Smearing bounds for a quantum plasma of two species

Point charges Z fill space on a rigid background of charge density −3/(4πr_s³), with Coulomb forces, in Hartree units. We bound the ground-state energy per particle, ε, at r_s = 0.15, 0.5, 6 and 30.

Species | Fixed share | Z | Mass | Statistics
A | 0.2 | 2 | 1 | Fermi, one flavour
B | 0.8 | 3 | 2 | Fermi, four flavours

Bounds are rounded outwards (lower ones down, upper ones up) unless marked ≈, and each species' trial energy is rounded up. Gaps come from the printed numbers.

Following Lieb and Narnhofer, smear each charge over a radius R, with a share Q(y) of it within yR. By Newton's theorem that lowers the repulsion, and with the self-energies Z²α/R added the electrostatic energy is positive. Here α = (1 + ∫₀¹Q²/y² dy)/2. The background costs ZβR²/(2r_s³) more, with β = ∫₀¹y² dQ. The best R = r_s∛(Zα/β) bounds the potential energy by −cZ^(5/3)/r_s, where c = (3/2)∛(α²β).

(a) The density ∝ y²(1 + 4y³)(1 − y⁴) has Q = (18/23)y⁵ + (45/23)y⁸ − (10/23)y⁹ − (30/23)y¹², so Q²/y² = (324/529)y⁸ + (1620/529)y¹¹ − (360/529)y¹² + (2025/529)y¹⁴ − (1980/529)y¹⁵ + (100/529)y¹⁶ − (2700/529)y¹⁸ + (600/529)y¹⁹ + (900/529)y²². Then 2α = 1 + 36/529 + 135/529 − 360/6877 + 135/529 − 495/2116 + 100/8993 − 2700/10051 + 30/529 + 900/12167 = 238145445/204356932, and β = 90/161 + 36/23 − 90/253 − 180/161 = 1152/1771. So ∛(α/β) = 0.9640 and c ≤ 0.9067.

(b) The density ∝ y³(1 + y³)(1 − y) has Q = (105/22)y⁶ − (45/11)y⁷ + (35/11)y⁹ − (63/22)y¹⁰, so Q²/y² = (11025/484)y¹⁰ − (4725/121)y¹¹ + (2025/121)y¹² + (3675/121)y¹³ − (12915/242)y¹⁴ + (2835/121)y¹⁵ + (1225/121)y¹⁶ − (2205/121)y¹⁷ + (3969/484)y¹⁸. Then 2α = 1 + 11025/5324 − 1575/484 + 2025/1573 + 525/242 − 861/242 + 2835/1936 + 1225/2057 − 245/242 + 3969/9196 = 106831403/89421904, and β = 315/88 − 35/11 + 315/121 − 105/44 = 595/968. So ∛(α/β) = 0.9905 and c ≤ 0.9046.

(c) The density ∝ y³(1 + 3y²)(1 − y²)² has Q = 4y⁶ + 3y⁸ − 12y¹⁰ + 6y¹², so Q²/y² = 16y¹⁰ + 24y¹² − 87y¹⁴ − 24y¹⁶ + 180y¹⁸ − 144y²⁰ + 36y²². Then 2α = 1 + 16/11 + 24/13 − 29/5 − 24/17 + 180/19 − 48/7 + 36/23 = 47247104/37182145, and β = 3 + 12/5 − 10 + 36/7 = 19/35. So ∛(α/β) = 1.054 and c ≤ 0.9044.

The uniform ball has α = β = 3/5 and c = 9/10, the best of these. Here ⟨Z^(5/3)⟩ = 0.2 × 3.1748 + 0.8 × 6.2403 = 5.6272, which one radius for all would raise to ∛(⟨Z²⟩²⟨Z⟩) = ∛(8² × 2.8) = 5.6378. Ideal Fermi seas bound the kinetic energy by (0.2 × 0.30196 + 0.8 × 0.15098)/r_s² ≈ 0.18118/r_s². From above, fermions take the best of a Fermi sea, a polarized one and a polarized determinant of Gaussians on a bcc lattice. The species are either mixed but independent, or apart in neutral domains, and the table has each one's energy per particle.

r_s | 0.15 | 0.5 | 6 | 30
ε ≥, uniform balls of one radius | −25.78 | −9.43 | −0.8407 | −0.1690
ε ≥, (a) | −25.97 | −9.48 | −0.8454 | −0.1699
ε ≥, (b) | −25.89 | −9.46 | −0.8434 | −0.1695
ε ≥, (c) | −25.88 | −9.46 | −0.8432 | −0.1695
ε ≥, uniform balls with R ∝ ∛Z | −25.72 | −9.41 | −0.8391 | −0.1687
A mixed | 7.04 (sea) | −0.70 (sea) | −0.1931 (crystal) | −0.0446 (crystal)
B mixed | −7.66 (sea) | −5.82 (crystal) | −0.7691 (crystal) | −0.1666 (crystal)
ε ≤, mixed | −4.72 | −4.79 | −0.6539 | −0.1422
A apart | 36.90 (sea) | 0.76 (sea) | −0.3299 (crystal) | −0.0818 (crystal)
B apart | −7.69 (sea) | −6.00 (crystal) | −0.8063 (crystal) | −0.1751 (crystal)
ε ≤, apart | 1.23 | −4.64 | −0.7110 | −0.1564
best gap/(0.9⟨Z^(5/3)⟩/r_s) | 62% | 46% | 15% | 7.3%